Order of two Bloch levels at Z in an orthorhombic lattice with space group Pnma

A particle in the infinite continuum has H = −∇² + V, with

V = −0.3 C₁ + 0.4 C₂ + 0.4 C₃
C₁ = sin y sin z
C₂ = cos x cos z
C₃ = sin x sin y cos z

The coordinates are the phases bᵢ·r of the cell's reciprocal basis, so ∇² = ∂x² + 0.75∂y² + 1.25∂z², with energies in units of ħ²b₁²/2m. Reciprocal vectors G = (h, j, l) have integer entries, and |G|² = h² + 0.75j² + 1.25l².

At Bloch vector k = (0, 0, 1/2), sector A is odd under (x, y, z) → (x, −y + π, z) and (−x, −y, −z). Sector B is odd under (x + π, −y + π, −z + π) and (x + π, y, −z + π). Bound their lowest levels, E_A and E_B, and Δ = E_B − E_A.

Bounds are rounded outwards (lower ones down, upper ones up). Percentages and bounds on Δ come from the printed numbers.

Term by term V ≥ −(0.3×1 + 0.4×1 + 0.4×1) = −1.1, and subdividing the cell proves V ≥ v = −0.641.

Sector A has symmetrized waves of kinetic energy 1.0625, 2.0625, 2.0625, …, of which 16 are needed.

function | kinetic energy t | mean square
f₁ = cos y sin(z/2) | 1.0625 | 1/4
f₂ = sin(x + z/2) cos y | 2.0625 | 1/4
f₃ = sin(x − z/2) cos y | 2.0625 | 1/4
f₄ = sin 2y cos(z/2) | 3.3125 | 1/4
f₅ = cos y sin(3z/2) | 3.5625 | 1/4
f₆ = cos(x + z/2) sin 2y | 4.3125 | 1/4
f₇ = cos(x − z/2) sin 2y | 4.3125 | 1/4
f₈ = sin(x + 3z/2) cos y | 4.5625 | 1/4
f₉ = sin(x − 3z/2) cos y | 4.5625 | 1/4
f₁₀ = sin(2x − z/2) cos y | 5.0625 | 1/4
f₁₁ = sin 2y cos(3z/2) | 5.8125 | 1/4
f₁₂ = cos(x + 3z/2) sin 2y | 6.8125 | 1/4
f₁₃ = cos(x − 3z/2) sin 2y | 6.8125 | 1/4
f₁₄ = cos(2x − z/2) sin 2y | 7.3125 | 1/4
f₁₅ = sin(2x + 3z/2) cos y | 7.5625 | 1/4
f₁₆ = cos(2x + 3z/2) sin 2y | 9.8125 | 1/4

C₁f₁ = (1/4) f₄ − (1/4) f₁₁
C₂f₁ = −(1/4) f₂ + (1/4) f₃ + (1/4) f₈ − (1/4) f₉
C₃f₁ = (1/8) f₆ − (1/8) f₇ − (1/8) f₁₂ + (1/8) f₁₃
Vf₁ = −0.1 f₂ + 0.1 f₃ − 0.075 f₄ + 0.05 f₆ − 0.05 f₇ + 0.1 f₈ − 0.1 f₉ + 0.075 f₁₁ − 0.05 f₁₂ + 0.05 f₁₃
C₁f₂ = (1/4) f₇ − (1/4) f₁₂
C₂f₂ = −(1/4) f₁ + (1/4) f₅ + (1/4) f₁₀ + (1/4) f₁₅
C₃f₂ = (1/8) f₄ + (1/8) f₁₁ − (1/8) f₁₄ − (1/8) f₁₆
Vf₂ = −0.1 f₁ + 0.05 f₄ + 0.1 f₅ − 0.075 f₇ + 0.1 f₁₀ + 0.05 f₁₁ + 0.075 f₁₂ − 0.05 f₁₄ + 0.1 f₁₅ − 0.05 f₁₆

So f₁ has energy θ = 1.0625, and squared couplings (after normalization) w₂ = 0.1² = 0.01, w₃ = 0.1² = 0.01, w₄ = 0.075² = 0.005625, w₆ = 0.05² = 0.0025, w₇ = 0.05² = 0.0025, w₈ = 0.1² = 0.01, w₉ = 0.1² = 0.01, w₁₁ = 0.075² = 0.005625, w₁₂ = 0.05² = 0.0025 and w₁₃ = 0.05² = 0.0025. Orthogonal to f₁ and f₂, H ≥ t + v ≥ 2.0625 − 0.641 = 1.4215. So E = 1.0139 is a lower bound if the Schur complement of H − E on f₁ and f₂ is nonnegative. Each other function lowers that by at most the product of its couplings over t + v − E, which leaves 1/4 × [[a, b], [b, c]], with
a = 0.0486 − 0.01/0.4076 − 0.005625/1.6576 − 0.005/2.6576 − 0.02/2.9076 − 0.005625/4.1576 − 0.005/5.1576 ≥ 0.00959
c = 1.0486 − 0.0025/1.6576 − 0.01/1.9076 − 0.005625/2.6576 − 0.01/3.4076 − 0.0025/4.1576 − 0.005625/5.1576 − 0.0025/5.6576 − 0.01/5.9076 − 0.0025/8.1576 ≥ 1.03266
|b| = |−0.1 + 0.00375/1.6576 − 0.00375/2.6576 − 0.00375/4.1576 + 0.00375/5.1576| ≤ 0.09933
As a > 0 and ac ≥ b², E_A ≥ 1.0139. From above, f₁ + u f₂ has energy (1.0625 − 0.2 u + 2.0625 u²)/(1 + u²), and u = 0.099 gives E_A ≤ 1.0526.

Sector B starts at t = 0.3125, 1.0625, 1.3125, …, of which 18 are needed.

function | t | mean square
g₁ = cos(z/2) − sin(z/2) | 0.3125 | 1
g₂ = sin y cos(z/2) − sin y sin(z/2) | 1.0625 | 1/2
g₃ = cos(x + z/2) − sin(x − z/2) | 1.3125 | 1
g₄ = sin(x + z/2) + cos(x − z/2) | 1.3125 | 1
g₅ = sin(x + z/2) sin y + cos(x − z/2) sin y | 2.0625 | 1/2
g₆ = cos(x + z/2) sin y − sin(x − z/2) sin y | 2.0625 | 1/2
g₇ = cos(3z/2) + sin(3z/2) | 2.8125 | 1
g₈ = cos 2y cos(z/2) − cos 2y sin(z/2) | 3.3125 | 1/2
g₉ = sin y cos(3z/2) + sin y sin(3z/2) | 3.5625 | 1/2
g₁₀ = cos(x + 3z/2) + sin(x − 3z/2) | 3.8125 | 1
g₁₁ = sin(x + 3z/2) − cos(x − 3z/2) | 3.8125 | 1
g₁₂ = cos(x + z/2) cos 2y − sin(x − z/2) cos 2y | 4.3125 | 1/2
g₁₃ = sin(x + z/2) cos 2y + cos(x − z/2) cos 2y | 4.3125 | 1/2
g₁₄ = sin(x + 3z/2) sin y − cos(x − 3z/2) sin y | 4.5625 | 1/2
g₁₅ = cos(x + 3z/2) sin y + sin(x − 3z/2) sin y | 4.5625 | 1/2
g₁₆ = cos 2y cos(3z/2) + cos 2y sin(3z/2) | 5.8125 | 1/2
g₁₇ = cos(x + 3z/2) cos 2y + sin(x − 3z/2) cos 2y | 6.8125 | 1/2
g₁₈ = sin(x + 3z/2) cos 2y − cos(x − 3z/2) cos 2y | 6.8125 | 1/2

C₁g₁ = −(1/2) g₂ + (1/2) g₉
C₂g₁ = (1/4) g₃ + (1/4) g₄ + (1/4) g₁₀ − (1/4) g₁₁
C₃g₁ = (1/4) g₅ − (1/4) g₆ + (1/4) g₁₄ + (1/4) g₁₅
Vg₁ = 0.15 g₂ + 0.1 g₃ + 0.1 g₄ + 0.1 g₅ − 0.1 g₆ − 0.15 g₉ + 0.1 g₁₀ − 0.1 g₁₁ + 0.1 g₁₄ + 0.1 g₁₅
C₁g₂ = −(1/4) g₁ + (1/4) g₇ + (1/4) g₈ − (1/4) g₁₆
C₂g₂ = (1/4) g₅ + (1/4) g₆ − (1/4) g₁₄ + (1/4) g₁₅
C₃g₂ = −(1/8) g₃ + (1/8) g₄ + (1/8) g₁₀ + (1/8) g₁₁ + (1/8) g₁₂ − (1/8) g₁₃ − (1/8) g₁₇ − (1/8) g₁₈
Vg₂ = 0.075 g₁ − 0.05 g₃ + 0.05 g₄ + 0.1 g₅ + 0.1 g₆ − 0.075 g₇ − 0.075 g₈ + 0.05 g₁₀ + 0.05 g₁₁ + 0.05 g₁₂ − 0.05 g₁₃ − 0.1 g₁₄ + 0.1 g₁₅ + 0.075 g₁₆ − 0.05 g₁₇ − 0.05 g₁₈

Here θ = 0.3125, and w₂ = 0.15²/2 = 0.01125, w₃ = 0.1² = 0.01, w₄ = 0.1² = 0.01, w₅ = 0.1²/2 = 0.005, w₆ = 0.1²/2 = 0.005, w₉ = 0.15²/2 = 0.01125, w₁₀ = 0.1² = 0.01, w₁₁ = 0.1² = 0.01, w₁₄ = 0.1²/2 = 0.005 and w₁₅ = 0.1²/2 = 0.005. Keeping g₁ and g₂, with E = 0.23 below 1.3125 − 0.641:
a = 0.0825 − 0.02/0.4415 − 0.01/1.1915 − 0.01125/2.6915 − 0.02/2.9415 − 0.01/3.6915 ≥ 0.0151
c = 0.41625 − 0.005/0.4415 − 0.01/1.1915 − 0.005625/1.9415 − 0.0028125/2.4415 − 0.005/2.9415 − 0.0025/3.4415 − 0.01/3.6915 − 0.0028125/4.9415 − 0.0025/5.9415 ≥ 0.3863
b = 0.075
As a > 0 and ac ≥ b², E_B ≥ 0.23. From above, g₁ + u g₂ has energy (0.3125 + 0.15 u + 0.53125 u²)/(1 + 0.5 u²), and u = −0.2 gives E_B ≤ 0.298.

So far −0.8226 ≤ Δ ≤ −0.7159, which already puts B lower. Now let P project on a sector's n functions of least kinetic energy, listed above or not. Ritz's upper bound ignores the rest. Schur's lower bound keeps the couplings to them, but lowers V to −0.641 among them. Aronszajn's lowers W = V + 0.641 ≥ 0 to WP(PWP)⁻¹PW, and also bounds the second level, which Temple's inequality needs.

sector | n | Ritz (upper) | Schur | Aronszajn | Temple | (upper − best lower)/splitting | time
A | 1 | 1.063 | 1.000 | 1.005 | 0.891 | 7.5% | 5 ms
A | 3 | 1.043 | 1.028 | 1.028 | 1.001 | 1.9% | 5 ms
A | 7 | 1.0389 | 1.0296 | 1.0297 | 1.0082 | 1.2% | 5 ms
A | 17 | 1.031133 | 1.031082 | 1.031083 | 1.030787 | 0.0065% | 5 ms
A | 39 | 1.0310892 | 1.0310868 | 1.0310868 | 1.0310616 | 0.00031% | 11 ms
B | 1 | 0.32 | 0.19 | 0.21 | −0.23 | 14% | 5 ms
B | 4 | 0.279 | 0.256 | 0.257 | 0.204 | 2.9% | 6 ms
B | 9 | 0.2700 | 0.2600 | 0.2603 | 0.2267 | 1.3% | 5 ms
B | 20 | 0.26180 | 0.26168 | 0.26168 | 0.26083 | 0.016% | 7 ms
B | 44 | 0.2617014 | 0.2616967 | 0.2616967 | 0.2616297 | 0.00061% | 11 ms

Hence −0.7693925 ≤ Δ ≤ −0.7693854, and B is lower. Among all the levels at this k (uncertified), E_A is shared by bands 5 and 6 and E_B is shared by bands 1 and 2.

First-order perturbation theory gives Δ = −0.75. Second order gives 1.0625 − 0.02/1 − 0.005625/2.25 − 0.005/3.25 − 0.02/3.5 − 0.005625/4.75 − 0.005/5.75 ≈ 1.030693 for A, which is provably too low, by about 0.051% of |Δ|. For B it gives 0.3125 − 0.01125/0.75 − 0.02/1 − 0.01/1.75 − 0.01125/3.25 − 0.02/3.5 − 0.01/4.25 ≈ 0.260257, which is provably too low, by about 0.19% of |Δ|.

Against E_B ≈ 0.26170, at n = 9 the Ritz value, 0.26998, is 0.00828 too high and the Schur bound, 0.26008, is 0.00162 too low. The omitted part of the state has mean kinetic energy 4.0 and mean potential −0.04 (uncertified), where the bound assumes −0.641. Giving every omitted function the least of their kinetic energies, 3.8125, makes the Schur bound 0.25917, which multiplies its error by 1.6. Using the floor −1.1 instead makes the Schur bound 0.25838, which multiplies its error by 2.0.